Temple and Lehmann bounds for a sum of two powers in the s wave

In the continuum in three dimensions, H = −∇² + V(r) (ħ = 1, mass ½), with V(r) = r^(3/2) − 4/√r. Bound the lowest level E with ℓ = 0, using N-term polynomials in r times r e^(−1.5r) or in r² times r e^(−0.6r²) as reduced radial functions. Errors are relative to the kinetic energy.

Bounds are rounded outwards (lower ones down, upper ones up), and Temple's parameter ρ is rounded down. Errors and the gap come from the printed numbers.

Temple's bound, E ≥ ⟨H⟩ − σ²/(ρ − ⟨H⟩) with σ² = ⟨H²⟩ − ⟨H⟩², follows from (H − E)(H − ρ) ≥ 0. It needs a ρ above ⟨H⟩ and no higher than the rest of this sector's spectrum. Interval arithmetic shows V ≥ 4.452 − 0.036864/sinh²(0.48r) − 10.03954176 sech²(0.48r). That Pöschl–Teller potential, a constant plus α²s(s − 1)/sinh²(αr) − α²b(b + 1) sech²(αr) with α = 0.48, s = 0.8 and b = 6.12, adds −α²(b − s − 2n)² to that constant for n nodes. It therefore has its second level at 4.452 − (0.48·3.32)² ≈ 1.912, so take ρ = 1.9. For reference, node counting gives −1.4300975 < E < −1.4300974, with a kinetic energy near 1.92. The tables give the N-term Ritz upper bound, that state's variance and Temple bound, and Lehmann's lower bound. Brackets give errors from the middle of the node count's interval.

For u = r e^(−1.5r), Hu/u = 3/r − 4/√r − 2.25 + r^(3/2). ⟨1/r⟩ = 3/2 = 1.5, ⟨1/√r⟩ = 3√3 √π/8 ≈ 1.151243 and ⟨r^(3/2)⟩ = 35√3 √π/96 ≈ 1.119264, so ⟨H⟩ ≈ −1.23571. The square is 9/r² − 24/r^(3/2) + 2.5/r + 18/√r + 5.0625 + 6√r − 8r − 4.5r^(3/2) + r³, so ⟨H²⟩ ≈ 40.5000 − 55.2596 + 3.7500 + 20.7224 + 5.0625 + 5.7562 − 8.0000 − 5.0367 + 2.2222 ≈ 9.717 and σ² ≈ 8.190. Temple subtracts 8.190/3.136 ≈ 2.612.
With u normalized and ru added, the matrices of 1, H and H² are S ≈ [[1, 1], [1, 1.33333]], H ≈ [[−1.23571, −1.40858], [−1.40858, −0.399079]] and G ≈ [[9.71697, −3.81633], [−3.81633, 9.67832]]. From the unrounded entries, Ritz's equation is λ² − 2.31141λ − 4.47286 ≈ 0. Lehmann's bound, the best Temple bound in the span, is the root below ρ of det(G − ρH − λ(H − ρS)), here λ² − 43.1905λ − 71.1474 ≈ 0.
N | Ritz | its σ² | its Temple bound | Lehmann
1 | −1.23 (10%) | 8.19 | −3.85 (126%) | −3.85 (126%)
2 | −1.254 (9.2%) | 5.51 | −3.01 (82%) | −1.59 (8.3%)
3 | −1.4075 (1.2%) | 0.353 | −1.515 (4.4%) | −1.445 (0.78%)
4 | −1.4278 (0.12%) | 0.126 | −1.466 (1.9%) | −1.4374 (0.38%)
6 | −1.42968 (0.022%) | 0.0145 | −1.4341 (0.21%) | −1.4332 (0.16%)
8 | −1.430022 (0.0039%) | 0.0337 | −1.441 (0.57%) | −1.4326 (0.13%)
At N = 8 (90 ms), the Ritz state's innermost 1% of probability carries 95% of σ², and its outermost 1% carries 1%. The node count's ρ = 2.26 would take Lehmann's bound to −1.43075 (0.034%).

For u = r e^(−0.6r²), Hu/u = −4/√r + 3.6 + r^(3/2) − 1.44r². ⟨1/√r⟩ ≈ 1.0704625, ⟨r^(3/2)⟩ ≈ 1.1150651 and ⟨r²⟩ = 5/4 = 1.25, so ⟨H⟩ ≈ −1.366785. The square is 16/r − 28.8/√r + 12.96 − 8r + 18.72r^(3/2) − 10.368r² + r³ − 2.88r^(7/2) + 2.0736r⁴, so ⟨H²⟩ ≈ 19.77724 − 30.82932 + 12.96000 − 8.24052 + 20.87402 − 12.96000 + 1.71677 − 6.02135 + 5.40000 ≈ 2.67684 and σ² ≈ 0.80874. Temple subtracts 0.80874/3.2668 ≈ 0.2476.
Adding r²u gives S ≈ [[1, 1.25], [1.25, 2.60417]], H ≈ [[−1.36678, −1.61951], [−1.61951, 0.736952]] and G ≈ [[2.67684, 3.1329], [3.1329, 12.0412]]. From the unrounded entries, Ritz's equation is λ² − 1.17734λ − 3.48487 ≈ 0. Lehmann's is λ² − 3.34470λ − 7.97978 ≈ 0.
N | Ritz | its σ² | its Temple bound | Lehmann
1 | −1.366 (3.3%) | 0.809 | −1.62 (9.9%) | −1.62 (9.9%)
2 | −1.368 (3.2%) | 0.815 | −1.62 (9.9%) | −1.62 (9.9%)
3 | −1.409 (1.1%) | 0.520 | −1.57 (7.3%) | −1.527 (5.0%)
4 | −1.415 (0.79%) | 0.449 | −1.56 (6.8%) | −1.526 (5.0%)
6 | −1.4237 (0.33%) | 0.318 | −1.520 (4.7%) | −1.503 (3.8%)
8 | −1.4264 (0.19%) | 0.246 | −1.501 (3.7%) | −1.490 (3.1%)
At N = 8 (0.1 s), the Ritz state's innermost 1% of probability carries 67% of σ², and its outermost 1% carries 3%.

With ρ = 1.9, the tables give at best −1.4326 ≤ E ≤ −1.430022, a gap of 0.13%.